Interstitial ordering on the fcc lattice, with V₁, V₂, V₄ and V₅

The infinite fcc lattice consists of the integer points (x, y, z) with x + y + z even, with metric R² = x² + y² + z². Each site has an occupation n = 0 or 1, and H = Σ V nᵢnⱼ, counting each pair once, with couplings labelled by symmetry class. The particles model guest atoms in the octahedral holes of an fcc host, ignoring any lower symmetry of the host.

class | R² | example | pairs per site
1 | 2 | (0,0,0) to (1,1,0) | 6
2 | 4 | (0,0,0) to (2,0,0) | 3
4 | 8 | (0,0,0) to (2,2,0) | 6
5 | 10 | (0,0,0) to (3,1,0) | 12

Bound the least energy per site E₀ at each filling θ from 0 to 1/4, for (V₁, V₂, V₄, V₅) = (8, 4, −1, −1), (5, −1, 3, 4) and (8, −1, 5, 3).

With spatial averages θ = ⟨n⟩ and P = ⟨nᵢnⱼ⟩, the energy per site is E = 6V₁P₁ + 3V₂P₂ + 6V₄P₄ + 12V₅P₅. An inequality that holds in every state of a small cluster can be averaged over all the cluster's symmetry images. That makes it a linear constraint on these moments in any configuration, periodic or not. Below, a, b, c, … are the values on a cluster's sites, in order, and brackets give the classes of their pairs. Coexisting domains of two structures attain the chord between their points (θ, E). Kanamori's method proves a chord to be E₀ by writing E minus the chord as a sum of nonnegative terms.

For (8, 4, −1, −1), E = 48P₁ + 12P₂ − 6P₄ − 12P₅. A search of periodic cells suggests these structures, with moments (θ, P₁, P₂, P₄, P₅):
I: the empty lattice; (0, 0, 0, 0, 0); E = 0
II: particles only at (0,0,0), with periods (2,2,0), (2,0,2), (0,2,2) (8-site cell); (1/8, 0, 0, 1/8, 0); E = −3/4
III: particles only at (0,0,0), with periods (1,0,1), (1,2,−1), (−1,2,1) (4-site cell); (1/4, 1/24, 0, 1/4, 1/24); E = 0

On the 5-site cluster a (1,−1,0), b (0,0,0), c (3,1,0), d (1,0,1), e (0,1,1) [ab, ad, bd, be, de in class 1; ae, cd in a further class 3, with R² = 6; ac in 4; bc, ce in 5], the integer N = a+b−c+d+e has ⟨N⟩ = 3θ and ⟨N²⟩ = 5θ + 10P₁ − 2P₄ − 4P₅, so N(N−1) ≥ 0 gives L₁ = θ + 5P₁ − P₄ − 2P₅ ≥ 0.
Chord I–II is exact, as E + 6θ = 6L₁ + 18P₁ + 12P₂ ≥ 0.
On the 16-site cluster a (1,0,−1), b (0,1,−1), c (1,−1,0), d (0,0,0), e (2,0,0), f (−1,1,0), g (1,1,0), k (0,2,0), l (0,−1,1), m (−1,0,1), o (1,0,1), p (0,1,1), r (2,1,1), s (1,2,1), t (0,0,2), u (1,1,2), add these lines, whose means follow the arrows:
  −6(d + g + o + p) → −24θ
  6(dg + do + dp + go + gp + op) + 4(ab + ac + ae + bf + bk + ce + cl + er + fk + fm + ks + lm + lt + mt + rs + ru + su + tu) + 3(ad + ag + bd + bg + cd + co + df + dl + dm + eg + eo + fp + gk + gr + gs + kp + lo + mp + or + ot + ou + ps + pt + pu) → 180P₁
  2(ao + bp + cg + de + dk + dt + fg + gu + lp + mo + os + pr) → 24P₂
  −2(am + as + bl + br + cf + cu + ek + et + fu + kt + lr + ms) → −24P₄
  −3(at + au + bt + bu + ck + cs + ef + em + fr + kl + ls + mr) → −36P₅
Over 2¹⁶ states the least sum is −6, so L₂ = 1 − 4θ + 30P₁ + 4P₂ − 4P₄ − 6P₅ ≥ 0.
On a (0,−1,−1), b (−1,0,−1), c (1,0,−1), d (0,1,−1), e (−1,−1,0), f (1,−1,0), g (−2,0,0), k (0,0,0), l (2,0,0), m (−1,1,0), o (1,1,0), p (0,2,0), r (0,−1,1), s (−1,0,1), t (1,0,1), u (0,1,1), v (0,0,2), add:
  2(g + l + p + v) − (b + c + d + e + f + r) − 2(m + o + s + t + u) − 4k → −12θ
  3(dp + pu + rv + uv) + 2(ab + ac + ae + af + ak + bd + be + bg + bk + bm + cd + cf + ck + cl + co + dk + dm + do + eg + ek + er + es + fk + fl + fr + ft + km + ko + kr + ks + kt + ku + mp + ms + mu + op + ot + ou + rs + rt + su + sv + tu + tv) + gm + gs + lo + lt → 104P₁
  2(bs + ct + em + fo) + ad + ar + bc + du + ef + mo + ru + st → 16P₂
  −(bt + cs + eo + fm) − 2(au + dr + gp + gv + lp + lv) → −16P₄
  −(bl + cg + el + fg) − 2(bv + cv + ep + fp + go + gt + lm + ls) − 3(ap + av + dv + pr) → −32P₅
  2(ag + al) − 2(gu + lu) → 0, in class 3
Over 2¹⁷ states the least sum is −4, so L₃ = 1 − 3θ + 26P₁ + 4P₂ − 4P₄ − 8P₅ ≥ 0.
On a (0,−1,−1), b (−1,0,−1), c (1,0,−1), d (0,1,−1), e (0,−2,0), f (−1,−1,0), g (1,−1,0), k (−2,0,0), l (0,0,0), m (2,0,0), o (−1,1,0), p (1,1,0), r (0,2,0), s (0,−1,1), t (−1,0,1), u (1,0,1), v (0,1,1), w (0,0,2), add:
  4(e + k + m + r) − 4(f + g + o + p) − 8(s + t + u + v) − 12l → −44θ
  8(ab + ac + af + ag + bd + bf + bo + cd + cg + cp + do + dp + fs + ft + gs + gu + ls + lt + lu + lv + ot + ov + pu + pv + st + su + sw + tv + tw + uv + uw + vw) + 6(fl + gl + lo + lp) + 4(ae + al + bk + bl + cl + cm + dl + dr + ef + eg + es + fk + gm + ko + kt + mp + mu + or + pr + rv) → 360P₁
  4(ad + as + bc + bt + cu + dv + fg + fo + gp + lw + op + sv + tu) + el + kl + lm + lr → 56P₂
  −4(av + bu + ct + ds + ek + em + fp + go + kr + mr) → −40P₄
  −4(ar + bm + ck + de + eo + ep + ev + fm + fr + gk + gr + kp + ku + mo + mt + rs) − 8(aw + bw + cw + dw) → −96P₅
Over 2¹⁸ states the least sum is −12, so L₄ = 3 − 11θ + 90P₁ + 14P₂ − 10P₄ − 24P₅ ≥ 0.
Chord II–III is not proved: E − (6θ − 18/11) = (6/11)L₂ + (3/11)L₃ + (3/11)L₄ + (54/11)P₂ ≥ 0 falls 3/22 short.

A linear program at fixed θ also bounds E₀, starting from the range that the one-site moment leaves each term alone (Fréchet's inequalities). The table gives its bound at the θ of II and III as larger clusters are admitted, and the worst gap there, relative to the 21/8 by which III beats a random arrangement with the same θ, which has E = 21/8.

θ | 1/8 | 1/4 | gap
each term alone (Fréchet) | −9/4 | −9/2 | 171%
plus L on ≤ 5 sites | −3/4 | −3/2 | 57%
plus L on ≤ 16 sites | −3/4 | −3/5 | 23%
plus L on ≤ 17 sites | −3/4 | −3/14 | 8.2%
plus L on ≤ 18 sites | −3/4 | −3/22 | 5.2%

For (5, −1, 3, 4), E = 30P₁ − 3P₂ + 18P₄ + 48P₅. The candidates are:
I: θ = 0, E = 0
IV: particles only at (0,0,0), (2,0,0), (3,2,1), (1,1,2), (1,3,2), (3,2,3), with periods (4,0,0), (0,4,0), (0,0,4) (32-site cell); (3/16, 0, 1/16, 0, 0); E = −3/16
V: particles only where 2x + z ≡ 0 mod 4 (4-site cell); (1/4, 0, 1/6, 1/12, 0); E = 1

On the tetrahedron a (0,0,0), b (2,0,0), c (0,2,0), d (0,0,2) [ab, ac, ad in 2; bc, bd, cd in 4], N = b+c+d−a has ⟨N⟩ = 2θ and ⟨N²⟩ = 4θ − 6P₂ + 6P₄, so N(N−1) ≥ 0 gives L₅ = θ − 3P₂ + 3P₄ ≥ 0.
Chord I–IV is exact, as E + θ = L₅ + 30P₁ + 15P₄ + 48P₅ ≥ 0.
On a (1,1,−2), b (1,0,−1), c (0,1,−1), d (0,0,0), e (2,0,0), f (3,1,0), g (0,2,0), k (1,3,0), l (1,0,1), m (0,1,1), o (2,1,1), p (1,2,1), add:
  −2(d + l + m) − 3(a + f + k) → −15θ
  3(dl + dm + lm) + be + cg + op → 12P₁
  3(af + ak + fk) → 9P₄
  3(al + am + df + dk + fm + kl) + ao + ap + bk + cf + ek + fg → 24P₅
  2(ad + fl + km) − (bm + cl + do + dp + em + gl) → 0, in class 3
Over 2¹² states the least sum is −3, so L₆ = 1 − 5θ + 4P₁ + 3P₄ + 8P₅ ≥ 0.
On a (2,0,0), b (1,1,0), c (3,1,0), d (0,2,0), e (1,3,0), f (1,0,1), g (3,0,1), k (0,1,1), l (2,1,1), m (1,2,1), o (0,3,1), p (0,0,2), r (1,1,2), s (1,0,3), t (0,1,3), add:
  −(a + d + p) − 3(b + c + e + f + g + k + o + s + t) − 6(l + m + r) → −48θ
  8(lm + lr + mr) + 5(bl + bm + fl + fr + km + kr) + 3(ab + af + al + bd + cg + cl + dk + dm + em + eo + fp + gl + kp + mo + pr + rs + rt + st) → 108P₁
  3(ad + ap + ce + cr + dp + er + gm + gs + lo + lt + ms + ot) → 36P₄
  3(ae + as + bs + bt + cd + ck + dt + ef + fo + gk + gp + op) → 36P₅
  3(cm + el + gr + ls + mt + or) − 2(ak + am + ar + bp + df + dl + dr + lp + mp) → 0, in class 3
Over 2¹⁵ states the least sum is −9, so L₇ = 3 − 16θ + 36P₁ + 12P₄ + 12P₅ ≥ 0.
On a cluster of 19 sites, optimized weights (not listed), checked on all 2¹⁹ states, give L₈ = 6 − 38θ + 60P₁ + 18P₂ + 9P₄ + 36P₅ ≥ 0.
Chord IV–V is not proved: E − (19θ − 315/82) = (131/41)L₅ + (60/41)L₆ + (5/82)L₇ + (15/41)L₈ + (918/41)P₅ ≥ 0 falls 15/164 short, at moments (9/41, 1/164, 4/41, 1/41, 0) for which no structure was found.
At θ = 1/4 the linear program's bound, with Fréchet's inequalities always kept, drops from 1 to 3/4 without L₅ and 3/4 without L₆. No other single L matters there.

For (8, −1, 5, 3), E = 48P₁ − 3P₂ + 30P₄ + 36P₅. The candidates are:
I: θ = 0, E = 0
IV: θ = 3/16, E = −3/16
VI: particles only at (0,0,0), (0,3,1), (1,1,2), (1,2,3), with periods (2,0,0), (0,4,0), (0,0,4) (16-site cell); (1/4, 1/48, 1/12, 0, 1/48); E = 3/2

Chord I–IV is exact, as E + θ = L₅ + 48P₁ + 27P₄ + 36P₅ ≥ 0.
On a cluster of 18 sites, optimized weights (not listed), checked on all 2¹⁸ states, give L₉ = 18 − 112θ + 164P₁ + 48P₂ + 45P₄ + 124P₅ ≥ 0.
Chord IV–VI is exact, as E − (27θ − 21/4) = (91/16)L₅ + (1/32)L₈ + (9/32)L₉ ≥ 0.
So at chemical potential μ the ground state has θ = 3/16 for −1 < μ < 27. At θ = 1/4 the linear program's bound drops from 3/2 to 1 without L₅. No other single L matters there.

The searches whose results were kept took 7 s.